Lower bounds from spin-reflection positivity for an 11-site piece of the triangular lattice in the attractive Hubbard model

The sites, with one orbital each, lie on a triangular grid:

   1   2   3   4
 5   6   7       8   9
          10  11

The 15 nearest-neighbour bonds are 1–2–3–4, 5–6–7, 8–9, 10–11, 1–5, 1–6, 2–6, 2–7, 3–7, 4–8, 7–10 and 8–11. The Hamiltonian is H = −t Σ hᵢⱼ + U Σ nᵢ↑nᵢ↓, where hᵢⱼ = Σσ (c†ᵢσ cⱼσ + h.c.) hops along a bond. Here t = 1 and U = −2, so energies are in units of t.

E(N) is the lowest energy of this finite lattice model with N electrons. We certify E(4) and its even neighbours.

Bounds are rounded outwards (lower ones down, upper ones up), unless marked ≈. Differences and percentages come from the printed numbers, and errors marked < are rounded up.

Every multiplet of 4 electrons has a state with two of each spin. Its amplitudes form a 55×55 matrix W, indexed by the up and down occupations a and b. H acts as L(W) = TW + WT + D∘W, where T is the one-body operator for two spinless fermions, ∘ multiplies entries and D(a, b) = −2a·b. So D is minus a Gram matrix.

Replacing a Hermitian W by |W| can't raise that term and changes no other, so some lowest state has W₀ ⪰ 0 (Lieb). If W ≻ 0 and L(W) ⪰ eW, then E(4) tr(W₀W) = tr(W₀L(W)) ≥ e tr(W₀W). This matrix form of Barta's bound needs only 55×55 factorizations for 3,025 amplitudes. The one-electron levels are −3.279, −1.980, −1.306, −1.060, −0.129, 0.347, 0.776, 1, 1.621, 1.790 and 2.220. W = 1 has L(W) = 2T − 4, so the lowest two give e ≈ 2×(−5.259) − 4 = −14.518. The best determinant found gives −11.39652 and a converged Lanczos vector −11.64502. Errors below are measured from the latter, as shares of the correlation energy between the two, 0.24850.

The matrix exp(−βT) is a number-projected BCS state, and multiplying its entries by exp(−gD), a Gutzwiller factor, keeps it positive. With tr W² = 1 and δ = 10⁻⁷ added to the diagonal, the largest e and the Rayleigh quotient bracket E(4) (a dash is below −100):

β | g = 0 | g = 0.05 | g = 0.1 | g = 0.2 | g = 0.3
0.3 | [−12.64, −9.0] | [−12.8, −8.7] | [−12.9, −8.4] | [−13.1, −7.7] | [−13.2, −7.2]
0.5 | [−12.15, −10.5] | [−12.23, −10.3] | [−12.32, −10.0] | [−12.51, −9.5] | [−12.7, −8.8]
0.7 | [−30, −11.06] | [−12.08, −11.01] | [−12.05, −10.90] | [−12.22, −10.5] | [−12.41, −9.9]
1.5 | [–, −11.40] | [−33, −11.49] | [−16.0, −11.548] | [−11.86, −11.48] | [−12.00, −11.18]
3 | [–, −11.39] | [−43, −11.50] | [−25, −11.578] | [−18.5, −11.579] | [−16.4, −11.36]
10 | [–, −11.34] | [−63, −11.45] | [−41, −11.52] | [−29, −11.54] | [−24, −11.35]

The best lower bound here, at β = 1.5 and g = 0.2, errs by 87%, and the best upper bound, at β = 3 and g = 0.2, by 27%. The latter state's own lower bound is worse than that of W = 1. Lanczos vectors grown from W = 1 needn't be positive, so δ is tuned for their lower bounds.

steps | least eigenvalue of W | δ | E(4) ≥ | error | E(4) ≤ | error
4 | −0.03 | 0.1 | −12.24 | 239% | −10.947 | 281%
8 | −0.01 | 0.1 | −11.99 | 139% | −11.610 | 14%
12 | −0.002 | 0.01 | −11.81 | 66% | −11.6407 | 1.7%
16 | −2×10⁻⁵ | 0.003 | −11.736 | 37% | −11.64472 | 0.12%
24 | 2×10⁻⁵ | 3×10⁻⁴ | −11.6522 | 2.9% | −11.64502 | <0.005%

After 59 Lanczos steps, W's eigenvalues begin 0.958, 0.173, 0.151, 0.081 and 0.073. With δ = 10⁻⁷ it proves −11.64503 ≤ E(4) ≤ −11.64502, in 0.02 s. Other sectors go the same way.

N | size of W | free electrons | E(N) ≥ | E(N) ≤ | E(N) − E(N − 2)
2 | 11 | −6.558 | −7.0134 | −7.0133 | –
4 | 55 | −10.518 | −11.6451 | −11.6450 | [−4.6318, −4.6316]
6 | 165 | −13.130 | −15.4763 | −15.4762 | [−3.8313, −3.8311]
8 | 330 | −15.250 | −18.9148 | −18.9147 | [−3.4386, −3.4384]

So at N = 4 the next pair costs 0.8003 to 0.8007 more than the last, against 1.348 for free electrons.